Diffusion coefficient of an exclusion process with neighbour-dependent hopping

Each site of an infinite chain is empty (0) or holds a particle (1). Strings of adjacent sites change at these rates:
0100 ⇌ 0010: 1 both ways
0101 ⇌ 0011: 4 both ways
1100 ⇌ 1010: 4 both ways
In equilibrium the sites are independent, and 0, 1 have probabilities 2/3, 1/3. Particles are conserved, so there is no gap: if nothing else is conserved, hydrodynamics predicts that a wave of small wave number k relaxes at the rate Dk². Bound the Green–Kubo coefficient D.

Bounds are rounded outwards (lower ones down, upper ones up). Percentages come from the printed bounds, and the one after “at least” is rounded down.

The density is 1/3, and the particle number's variance per site is χ = 2/9. By the Varadhan–Spohn formula, Dχ is the infimum of ΣPc(d + δG)². The sum is over the forward moves, of probability P, rate c and particle displacement d, and δG is the change in any weighted count G of local patterns. G = 0 gives Dχ ≤ (8/81) + (4/81)(4) + (4/81)(4) = 40/81, so D ≤ 20/9.

Upper bounds. Let N count a pattern, with * for any site. Scaling one count optimally removes b²/A, where b = ΣPc·d·δG and A = ΣPc·δG². For G = N(1*11) − N(11*1), the flux Pc splits by (d, δG) as (1, −1): 1280/6561, (1, 0): 1696/6561, (1, 1): 256/6561, (1, 2): 8/6561. The distinct gains from a pattern of up to 4 sites that contains no 0, alone or less its mirror image:
G | b | A | D ≤
N(1*11) | −56/729 | 280/2187 | 2.015
N(1*11) − N(11*1) | −112/729 | 1568/6561 | 1.778

Lower bounds. Take other reversible rates a, of either sign, on the same moves, such that forward minus backward rates in a window equal h(window less its last site) − h(window less its first). Then ΣPa·δG = 0 for every G, and Cauchy–Schwarz gives Dχ ≥ (ΣPad)²/Σ(Pa²/c).
With each rule padded to 4 sites, take a = 2 for 0100→0010, 1 for 0101→0011, 1 for 1100→1010. Then h = 2[*1*] − [*11] + [1*1] − [11*], where brackets test a pattern. So Dχ ≥ (8/27)²/(34/81), and D ≥ 16/17.
With each rule padded to 6 sites, take a = 1 for 001000→000100, 2 for 001001→000101, 2 for 101000→100100, 3 for 101001→100101, 1 for 001010→000110, 1 for 001011→000111, 2 for 101010→100110, 2 for 101011→100111, 1 for 011000→010100, 2 for 011001→010101, 1 for 111000→110100, 2 for 111001→110101. Then h = [**1**] + [**1*1] − [**111] − [*1**1] + [*1*1*] + [*1*11] − [*111*] − [1**1*] + [1*1**] + [11*1*] − [111**]. So Dχ ≥ (8/27)²/(268/729), and D ≥ 72/67.

Optimizing over all patterns, or all such rates, within a window:
sites | independent choices of a | D ≥ | D ≤ | seconds
2 | – | – | 2.223 | <0.01
3 | – | – | 2.223 | <0.01
4 | 1 | 0.9411 | 1.778 | <0.01
5 | – | – | 1.775 | 0.01
6 | 2 | 1.076 | 1.742 | 0.08
7 | – | – | 1.735 | 0.1
8 | 5 | 1.618 | 1.727 | 0.6
10 | 14 | 1.655 | – | 1

So 1.655 ≤ D ≤ 1.727, a width of 4.2% of the upper bound. The uncorrelated estimate G = 0 is too high by at least 28%. With the same rates at other densities (a on 8 sites, G on 7):
density | bound from G = 0 | D ≥ | D ≤
1/19 | 1.297 | 1.268 | 1.270
1/7 | 1.715 | 1.540 | 1.560
3/5 | 2.080 | 1.397 | 1.529
9/11 | 1.224 | 0.9865 | 1.012